Raising a lower bound a few operators at a time: one B–H σ bond and two B–N π bonds of iminoborane with its B–H3 bond stretched to 2.35 Å

Iminoborane (BH₂N, SMILES B=N), with its B–H3 bond stretched from 1.14 to 2.35 Å. It lies along z. Bond lengths in Å: B–N 1.24. We keep 6 electrons in 6 localized RHF/6-31G orbitals, and freeze the other 8. Filled in the mean field: 1 = σ(B–H3), 2 = πx(B–N), 3 = πy(B–N). Empty: 4 = πx*(B–N), 5 = πy*(B–N), 6 = σ*(B–H3).

Let a_p and b_p remove an up and a down electron from orbital p, and E_pq = a_p†a_q + b_p†b_q. Then H = Σ h_pq E_pq + ½ Σ (pq|rs) (E_pq E_rs − δ_qr E_ps) is defined by these rounded integrals, with h_pq = h_qp and (pq|rs) = (qp|rs) = (rs|pq). Any others are set to zero. That can drop small repulsion integrals. With that and the rounding, this H is only a model of the active space. Energies are in millihartree.
h11 = −1735, h22 = −2392, h33 = −2392, h44 = −1914, h55 = −1914, h66 = −1626, h16 = −270, h24 = 179, h35 = 179
(11|11) = 426, (11|22) = 230, (11|33) = 230, (11|44) = 300, (11|55) = 300, (11|66) = 442, (22|22) = 539, (22|33) = 492, (22|44) = 448, (22|55) = 417, (22|66) = 243, (33|33) = 539, (33|44) = 417, (33|55) = 448, (33|66) = 243, (44|44) = 464, (44|55) = 426, (44|66) = 316, (55|55) = 464, (55|66) = 316, (66|66) = 484
(12|12) = 6, (13|13) = 6, (14|14) = 27, (15|15) = 27, (16|16) = 162, (23|23) = 24, (24|24) = 118, (25|25) = 12, (26|26) = 6, (34|34) = 12, (35|35) = 118, (36|36) = 6, (45|45) = 19, (46|46) = 28, (56|56) = 28
(11|16) = −17, (11|24) = 52, (11|35) = 52, (22|16) = 75, (22|24) = −102, (22|35) = −88, (33|16) = 75, (33|24) = −88, (33|35) = −102, (44|16) = 106, (44|24) = −5, (44|35) = −9, (55|16) = 106, (55|24) = −9, (55|35) = −5, (66|16) = −32, (66|24) = 56, (66|35) = 56
(12|14) = 12, (12|26) = 6, (12|46) = 12, (13|15) = 12, (13|36) = 6, (13|56) = 12, (14|26) = 12, (14|46) = 27, (15|36) = 12, (15|56) = 27, (16|24) = 25, (16|35) = 25, (23|25) = −7, (23|34) = −7, (23|45) = 15, (24|35) = 95, (25|34) = 12, (25|45) = 2, (26|46) = 13, (34|45) = 2, (36|56) = 13

E₀ is the lowest energy of this finite-basis H for 6 electrons with total spin 0. ⟨H⟩ is linear in the moments γ_pq = ⟨E_pq⟩ and Γ(pq|rs) = ⟨E_pq E_rs⟩ − δ_qr γ_ps, the spin-free one- and two-electron reduced density matrices (RDMs). As H is real, we can take the state to be real, with γ_pq = γ_qp and Γ(pq|rs) = Γ(rs|pq) = Γ(qp|sr). Minimizing ⟨H⟩ over all values of the moments that meet a chosen set of necessary conditions is a semidefinite program, and gives a lower bound (the variational 2-RDM method, or bootstrap).

Our operators are the excitations E_pq, the triplet excitations M_pq = √6 b_p†a_q, the singlet pairs S_pq = b_q a_p + b_p a_q, the triplet pairs T_pq = √6 a_q a_p, the hole pairs S† and T†, and c_p = √2 a_p and c†. The square roots only clear fractions. Averaging a state over all directions of its spin leaves γ and Γ unchanged, so we always do so, for trial states too. Then γ and Γ determine the averages of our operators' products. Normal ordering gives
⟨E_pq†E_rs⟩ = δ_pr γ_qs + Γ(qp|rs)
⟨S_pq†S_rs⟩ = Γ(pr|qs) + Γ(ps|qr)
⟨T_pq†T_rs⟩ = Γ(pr|qs) − Γ(ps|qr)
For holes, add 2δ_pq w_rs + 2δ_rs w_pq − δ_ps w_rq − δ_rq w_ps to each Γ(pq|rs), where w = δ − γ.

The N-representability conditions that we impose are:
- Sum rules, two for the number of electrons and one for the total spin: Σ γ_pp = 6, Σ_r Γ(pq|rr) = 5γ_pq and Σ_r Γ(pr|rq) = −γ_pq.
- Box bounds: 0 ≤ γ_pp ≤ 2, 0 ≤ Γ(pp|qq) ≤ 4, and any other γ is within ±1 and Γ within ±2.
- ⟨A†A⟩ ≥ 0 for each single operator A above.
- The square O†O has ⟨O†O⟩ ≥ 0 for every real combination O of the operators in a chosen basis, so that their moment matrix ⟨A†B⟩ is positive semidefinite. It has a block for each type of operator, and the constant 1 counts as type E. Complete blocks give the P (S, T), Q (S†, T†) and G (E, M) conditions.

This H is small enough to diagonalize, so we do that first. To make a trial state, we take the main kets of the exact lowest state, and optimize and round their amplitudes. This trial state, which we don't normalize, gives an upper bound. In its kets, pq creates the singlet pair a_p†b_q† + a_q†b_p†, and pp creates a_p†b_p†.
ψ = 100|11 22 33⟩ − 37|22 33 66⟩ − 12|11 22 55⟩ − 12|11 33 44⟩ − 6|11 24 35⟩ + 4|12 33 46⟩ + 4|13 22 56⟩ + 4|22 55 66⟩ + 4|33 44 66⟩ + 2|11 22 35⟩ + 2|11 23 45⟩ + 2|11 24 33⟩ + 2|11 24 55⟩ + 2|11 35 44⟩ + 2|11 44 55⟩ − 2|16 22 33⟩ + 2|24 35 66⟩ + |16 22 35⟩ + |16 24 33⟩ − |22 33 44⟩ − |22 33 55⟩ − |23 45 66⟩ − |24 55 66⟩ − |35 44 66⟩
Its energy is U ≈ −7916.581, and its correlation energy, counted from its first ket, is 119. The orbitals hold 1.75, 1.95, 1.95, 0.05, 0.05 and 0.25 electrons. By the gap we mean U minus the lower bound, and by a gain or loss a rise or fall of the lower bound. We also solve with complete blocks beforehand, and use that bound and E₀ to judge our progress and decide when to stop.

We start with the operators that act only within orbitals {1, 2, 4, 6} or {3, 5}:
Complete blocks: c, c†
Block E: all but E13, E15, E23, E25, E31, E32, E34, E36, E43, E45, E51, E52, E54, E56, E63 and E65
Block M: all but M13, M15, M23, M25, M31, M32, M34, M36, M43, M45, M51, M52, M54, M56, M63 and M65
Block S: all but S13, S15, S23, S25, S34, S36, S45 and S56
Block S†: all but S13†, S15†, S23†, S25†, S34†, S36†, S45† and S56†
Block T: T12, T14, T16, T24, T26, T35, T46
Block T†: T12†, T14†, T16†, T24†, T26†, T35†, T46†
The bound is then −7938.41.

At each step we look for single operators or small groups that would rule out the current minimizer, and shortlist them, mainly by cheap estimates that use ψ. We try each candidate by solving again, and keep the one that raises the bound most per operator. Those that we show or work through are picked afterwards: the winner, and a sample that favours large gains and violations. Choices are made before rounding, and ties or very near ties are broken arbitrarily. Gains, losses and computed bounds follow from the rounded gaps, so a very small gain or loss shows as zero. Moments, matrix entries, weights and other diagnostics are each rounded from unrounded values, so they can disagree in the last digits, or show as zero when small. Numbers are computed in floating point unless they are called proved. Proved bounds are rounded outwards, and the windows between them come from the printed numbers, as do percentages. By the minimizer we mean the optimal moments, taken near their analytic centre if they aren't unique.

The dual solution is a certificate: it writes ⟨H⟩ as the bound plus nonnegative terms, such as weighted squares. A term's slack is its value in ψ, so the slacks add up to the gap and show where the bound, or ψ, falls short. In a tight certificate, an operator's square can therefore have a large weight only if the operator nearly annihilates ψ. A certificate's split into squares isn't unique, so squares that we quote in different places can come from different splits. If a square averages to −v at the minimizer, forcing it up to zero should raise the bound by about kv²/2, where k is its stiffness. A new operator often gains more than that, since it allows other squares too. One extra solve gives the stiffness of every square: 1/k = gᵀ(∇²Φ)⁻¹g, where g is the gradient of that average with respect to the independent moments, and Φ = −μ Σ log det is the interior-point solver's barrier, summed over the blocks and scalar inequalities, at the central path's point with μ = gap/200.

Step 1. The gap is 21.83. We try 12 candidates, and show 8.
Slack in each block or other part of the certificate, leaving out any that rounds to zero: single operators 1.1, E 6.2, M 9.0, S 3.6, S† 1.7, T 0.2.
(a) The minimizer has Γ(25|34) = −0.10 (0.07 in ψ; coefficient 24 in ⟨H⟩, counting every term with this moment), Γ(24|35) = −0.35 (−0.26 in ψ; coefficient 190 in ⟨H⟩), Γ(22|33) = 3.64, Γ(23|32) = −1.82, Γ(44|55) = 0.02 and Γ(45|54) = −0.02. For O = S45 + 0.2 S23,
⟨O†O⟩ = [Γ(44|55) + Γ(45|54)] + 0.04[Γ(22|33) + Γ(23|32)] + 0.4[Γ(24|35) + Γ(25|34)] = 0.000 + 0.073 − 0.180 = −0.107, against 0.021 in ψ.
Adding S23 and S45 would give the enlarged matrix the lowest eigenvalue −0.10, whose eigenvector's square has stiffness 520, which suggests a gain of 2.6. They gain 3.59, though neither helps alone.
(b) The minimizer has Γ(15|36) = −0.33 (−0.09 in ψ; coefficient 24 in ⟨H⟩), Γ(15|15) = −0.22 (−0.02 in ψ; coefficient 27 in ⟨H⟩), Γ(15|51) = −0.083 (−0.04 in ψ; coefficient 27 in ⟨H⟩), γ11 = 1.73, γ33 = 1.91, γ55 = 0.089, Γ(15|63) = 0.00 and Γ(36|63) = −0.26. For O = E15 + 0.2 E63 + 0.1 E51,
⟨O†O⟩ = [γ55 + Γ(15|51)] + 0.04[γ33 + Γ(36|63)] + 0.01[γ11 + Γ(15|51)] + 0.4Γ(15|36) + 0.2Γ(15|15) + 0.04Γ(15|63) = 0.006 + 0.066 + 0.016 − 0.132 − 0.044 + 0.000 = −0.088, against 0.057 in ψ.
Adding E15, E51 and E63 would give eigenvalue −0.084 and stiffness 310, so we expect 1.1. They gain 0.48, though none of them helps alone.
Gains from other candidates: M25 and M43 → 2.84; M25, M43 and M52 → 3.15; M34, M43 and M52 → 1.66; M34 and M52 → 1.36; S13 and S56 → 0.48; S23† and S45† → 3.46.
We keep S23 and S45. To see why S45 and S23 go together, note that S45|11 24 35⟩ = S23|11 22 33⟩ and S45|11 23 45⟩ = −2 S23|11 22 33⟩. In ψ, |11 24 35⟩, |11 23 45⟩ and |11 22 33⟩ have amplitudes −6, 2 and 100, so they cancel in S45 + 0.1 S23. Its square averages to 0.0022 in ψ, against 0.022 for S45 alone. The new certificate has S23 in the square of S45 + 0.15 S23, with weight 75, and its cross terms with S23 supply 23 of the coefficient 24 of Γ(25|34) in ⟨H⟩.

Step 2. The gap is 18.24. We try 12 candidates, and show 8.
(a) The minimizer has Γ(22|33) = 3.67 (3.81 in ψ). For A = S23† and B = S45†,
⟨A†A⟩ = 2 − γ22 − γ33 + Γ(22|33) + Γ(23|32) = 0
⟨A†B⟩ = Γ(24|35) + Γ(25|34) = −0.28, ⟨B†B⟩ = 2 − γ44 − γ55 + Γ(44|55) + Γ(45|54) = 1.89
So O = A + 0.1B has ⟨O†O⟩ = −0.037, against 0.0022 in ψ.
Adding S23† and S45† would give eigenvalue −0.041 and stiffness 2000, so we expect 1.7. They gain 0.51, though neither helps alone.
(b) The minimizer has Γ(13|56) = −0.203 (−0.06 in ψ; coefficient 24 in ⟨H⟩), γ33 = 1.91, γ55 = 0.08, Γ(13|31) = −1.66 and Γ(56|65) = −0.01. For O = E65 + 0.7 E13,
⟨O†O⟩ = [γ55 + Γ(56|65)] + 0.49[γ33 + Γ(13|31)] + 1.4Γ(13|56) = 0.070 + 0.123 − 0.284 = −0.091, against 0.088 in ψ.
Adding E13 and E65 would give eigenvalue −0.057 and stiffness 330, so we expect 0.54. They gain 1.20, though neither helps alone.
(c) The minimizer has Γ(15|36) = −0.34 (−0.09 in ψ; coefficient 24 in ⟨H⟩), Γ(11|33) = 3.35, Γ(16|35) = −0.06 and Γ(55|66) = 0.01. For O = S56 + 0.2 S13,
⟨O†O⟩ = [Γ(55|66) + Γ(56|65)] + 0.04[Γ(11|33) + Γ(13|31)] + 0.4[Γ(15|36) + Γ(16|35)] = 0.000 + 0.068 − 0.160 = −0.092, against 0.033 in ψ.
Adding S13 and S56 would give eigenvalue −0.092 and stiffness 370, so we expect 1.6. They gain 0.88, though neither helps alone.
Gains from other candidates: E13, E56 and E65 → 1.37; E15, E51 and E63 → 0.35; E31 and E56 → 0.71; E31, E56 and E65 → 0.83; S34 → 0.15.
We keep E13 and E65.

Step 3. The gap is 17.04. We try 12 candidates, and show 8.
Terms with most slack, taking at most one from each block: the square of E24 + 0.99 E35 + 0.97 E66 − 1.99 + … with weight 133 has 3.1; the square of M55 + 0.76 M44 − 0.68 M16 + 0.36 M22 + … with weight 41 has 2.3; the square of S55 + 0.88 S44 + 0.55 S16 + 0.53 S66 + … with weight 18 has 1.2.
(a) The minimizer has Γ(15|36) = −0.27 (−0.09 in ψ; coefficient 24 in ⟨H⟩) and Γ(16|55) = −0.04 (0.00 in ψ; coefficient 212 in ⟨H⟩). For A = S56, B = S15 and C = S13,
⟨A†A⟩ = Γ(55|66) + Γ(56|65) = 0.009
⟨A†B⟩ = Γ(15|56) + Γ(16|55) = −0.05, ⟨B†B⟩ = Γ(11|55) + Γ(15|51) = 0.04
⟨A†C⟩ = Γ(15|36) + Γ(16|35) = −0.29, ⟨B†C⟩ = Γ(11|35) + Γ(13|51) = 0.03, ⟨C†C⟩ = Γ(11|33) + Γ(13|31) = 1.70
So O = A + 0.4B + 0.2C has ⟨O†O⟩ = −0.068, against 0.041 in ψ.
Adding S13, S15 and S56 would give eigenvalue −0.056 and stiffness 900, so we expect 1.4. They gain 2.25, though none of them helps alone.
(b) The minimizer has Γ(15|36) = −0.27 (−0.09 in ψ; coefficient 24 in ⟨H⟩), Γ(15|51) = −0.075 (−0.045 in ψ; coefficient 27 in ⟨H⟩), γ33 = 1.92, γ55 = 0.077 and Γ(36|63) = −0.27. For O = E15 + 0.2 E63,
⟨O†O⟩ = [γ55 + Γ(15|51)] + 0.04[γ33 + Γ(36|63)] + 0.4Γ(15|36) = 0.002 + 0.066 − 0.108 = −0.040, against 0.044 in ψ.
Adding E15 and E63 would give eigenvalue −0.042 and stiffness 840, so we expect 0.74. They gain 1.09, and separately they gain 0.18 and 0.06.
Gains from other candidates: E15 → 0.18; E31 → 0.05; E56 → 0.17; S13 and S56 → 1.03; S34 → 0.13; S23† and S45† → 0.24.
We keep S13, S15 and S56. Note that S56|13 22 56⟩ = −2 S13|11 22 33⟩ and S56|16 22 35⟩ = S13|11 22 33⟩. In ψ, |13 22 56⟩, |16 22 35⟩ and |11 22 33⟩ have amplitudes 4, 1 and 100, so they cancel in S56 + 0.07 S13. Its square averages to 0.0048 in ψ, against 0.014 for S56 alone. The new certificate has S13 in the square of S56 + 0.52 S15 + 0.12 S13, with weight 46, and its cross terms with S13 supply 11 of the coefficient 24 of Γ(15|36) in ⟨H⟩.

Step 4. The gap is 14.79. We try 14 candidates.
Slack by part: single operators 0.1, E 5.9, M 3.1, S 4.0, S† 1.6, T 0.1.
The off-diagonal moments that lower the minimizer's energy most, relative to ψ, are Γ(24|35) = −0.34 (−0.26 in ψ; coefficient 190 in ⟨H⟩), Γ(22|35) = 0.083 (0.050 in ψ; coefficient −176 in ⟨H⟩) and Γ(24|33) = 0.080 (0.050 in ψ; coefficient −176 in ⟨H⟩).
As a check, we then solve for each operator not yet in block E, with these gains: E15 → 0.02; E23 → 0.00; E25 → 0.00; E31 → 0.03; E32 → 0.00; E34 → 0.00; E36 → 0.01; E43 → 0.00; E45 → 0.00; E51 → 0.00; E52 → 0.00; E54 → 0.00; E56 → 0.13; E63 → 0.04.
And for each not yet in block S: S25 → 0.02; S34 → 0.07; S36 → 0.59.
The best of these is also the best of our candidates. We keep S36, which takes a singlet pair from πy(B–N) and σ*(B–H3).

Step 5. The gap is 14.20. We try 16 candidates, and show 4.
Gains from some candidates: E31 and E56 → 0.26; E56 → 0.11; M25, M34 and M52 → 0.03; S23† and S45† → 0.13.
A larger group can help where its members can't. So when progress is slow, we may also add many of a block's operators at once, and repeatedly drop those that the certificate needs least. Of the groups along the way that are small enough for one step (never over 14) and keep over 15% of the gain that the pruning starts with, we take the one that gains most per operator. Blocks that are hardly violated or lack fewer than four operators are left out. A dash means that the operators added gain too little to be worth pruning, or that pruning left no such group.
block | lowest eigenvalue if complete | missing operators | gain from all | group left by pruning | its gain | per operator
E | −0.036 | 14 | 3.11 | E32, E54 | 0.77 | 0.39
M | −0.024 | 16 | 0.13 | – | – | –
S† | −0.024 | 8 | 0.21 | – | – | –
T | −0.0010 | 8 | 0.00 | – | – | –
We keep E32 and E54.

Step 6. The gap is 13.43. We try 26 candidates, and show 5.
Gains from some candidates: E25 → 0.03; E31 and E56 → 0.24; M25 and M34 → 0.16; M25, M34 and M52 → 0.33; T23† and T45† → 0.41.
We again try pruning whole blocks.
block | lowest eigenvalue if complete | missing operators | gain from all | group left by pruning | its gain | per operator
E | −0.030 | 12 | 2.34 | E23, E25, E34, E45 | 1.33 | 0.33
M | −0.055 | 16 | 0.89 | M25, M34, M43, M45, M52 | 0.76 | 0.15
S† | −0.022 | 8 | 0.23 | – | – | –
T | −0.0069 | 8 | 0.02 | – | – | –
T† | −0.027 | 8 | 0.55 | T23†, T45† | 0.41 | 0.21
We keep E23, E25, E34 and E45.

Step 7. The gap is 12.10. We try 15 candidates, and show 6.
Terms with most slack: the square of E35 + 0.99 E24 + 0.82 E66 − 1.71 + … with weight 146 has 2.8; the square of S56 + 0.72 S15 + 0.24 S36 + 0.12 S13 with weight 38 has 1.2; the square of M35 + 0.87 M24 + 0.59 M16 + 0.47 M66 + … with weight 16 has 0.8.
The minimizer has Γ(22|33) = 3.72 (3.81 in ψ) and Γ(23|32) = −1.860 (−1.894 in ψ; coefficient 24 in ⟨H⟩). For A = T23† and B = T45†,
⟨A†A⟩ = 6 − 3γ22 − 3γ33 + Γ(22|33) − Γ(23|32) = 0
⟨A†B⟩ = Γ(24|35) − Γ(25|34) = −0.44, ⟨B†B⟩ = 6 − 3γ44 − 3γ55 + Γ(44|55) − Γ(45|54) = 5.60
So O = A + 0.1B has ⟨O†O⟩ = −0.032, against 0.016 in ψ.
Adding T23† and T45† would give eigenvalue −0.035 and stiffness 1200, so we expect 0.74. They gain 0.81, though neither helps alone.
Other candidates:
add | lowest eigenvector of the enlarged matrix | eigenvalue −v | eigenvector's square in ψ | k | kv²/2 | gain
E43 | E25 − 0.3 E34 − 0.06 E43 + 0.04 E23 + … | −0.0077 | 0.0038 | 3600 | 0.11 | 0.22
E52 | E34 − 0.3 E25 − 0.06 E52 − 0.04 E54 + … | −0.0077 | 0.0039 | 3700 | 0.11 | 0.23
M34, M52 | M34 − 0.09 M52 | −0.030 | 0.0080 | 440 | 0.20 | 0.35
S25 | S45 + 0.2 S25 + 0.1 S23 | −0.0021 | 0.0012 | 6300 | 0.01 | 0.05
S23†, S45† | S23† + 0.1 S45† | −0.023 | 0.0024 | 1200 | 0.32 | 0.37
We keep T23† and T45†. Note that T23†|11 24 35⟩ = T45†|11 22 33⟩. These kets have amplitudes −6 and 100 in ψ, so they cancel in T23† + 0.06 T45†. Its square averages to 0.0069 in ψ, against 0.027 for T23† alone. The new certificate has T45† in the square of T23† + 0.08 T45†, with weight 42.

With 16 operators added, the bound is −7927.87 and the gap is 11.29. We stop here, because little is left to gain in this way.

To judge what completing one block would gain, we can add up kv²/2 over the negative eigenvectors that it would have at the last minimizer:
block | lowest eigenvalue | Σ kv²/2 | gain
E | −0.047 | 0.60 | 0.84
M | −0.039 | 0.36 | 0.29
S | −0.0034 | 0.02 | 0.05
S† | −0.019 | 0.18 | 0.15
T | −0.029 | 0.26 | 0.28
T† | −0.0038 | 0.06 | 0.16
Completing every block, which gives all of P, Q and G, would leave a gap of 9.85. Adding the T1 and T2 conditions as well, ⟨O†O + OO†⟩ ≥ 0 for every cubic O, would leave 2.198.

The sum-of-squares certificate for the conditions that we chose, rounded to rational numbers and verified in exact arithmetic, proves E₀ ≥ −7927.87. These are some of its main squares:
weight | operator | slack
183 | E24 + 0.64 E66 + 0.63 E11 − 1.51 + … | 2.0
116 | E35 + 0.3 E66 + 0.29 E11 + 0.25 E44 + … | 0.6
96 | E66 + 0.98 E11 − 0.38 E16 − 2.44 + … | 0.1
49 | S11† + 0.37 S66† − 0.36 S16† + 0.06 S24† + … | 0.8
17 | S66 + 0.73 S44 + 0.61 S55 + 0.48 S35 + … | 0.5
12 | M16 − 0.36 M61 + 0.24 M66 − 0.06 M53 + … | 0.2
The sum E11 + E66 counts the electrons in σ(B–H3) and σ*(B–H3) together, and that number fluctuates much less than its parts: its variance is 0.0007 in ψ, against 0.42 for E66 alone.

With the trial state, we have proved −7927.87 ≤ E₀ ≤ −7916.58, a window of 11.29, or 9.5% of ψ's correlation energy. Our earlier diagonalization gave E₀ ≈ −7918.08, so the lower bound is off by 9.79 and the upper by 1.50.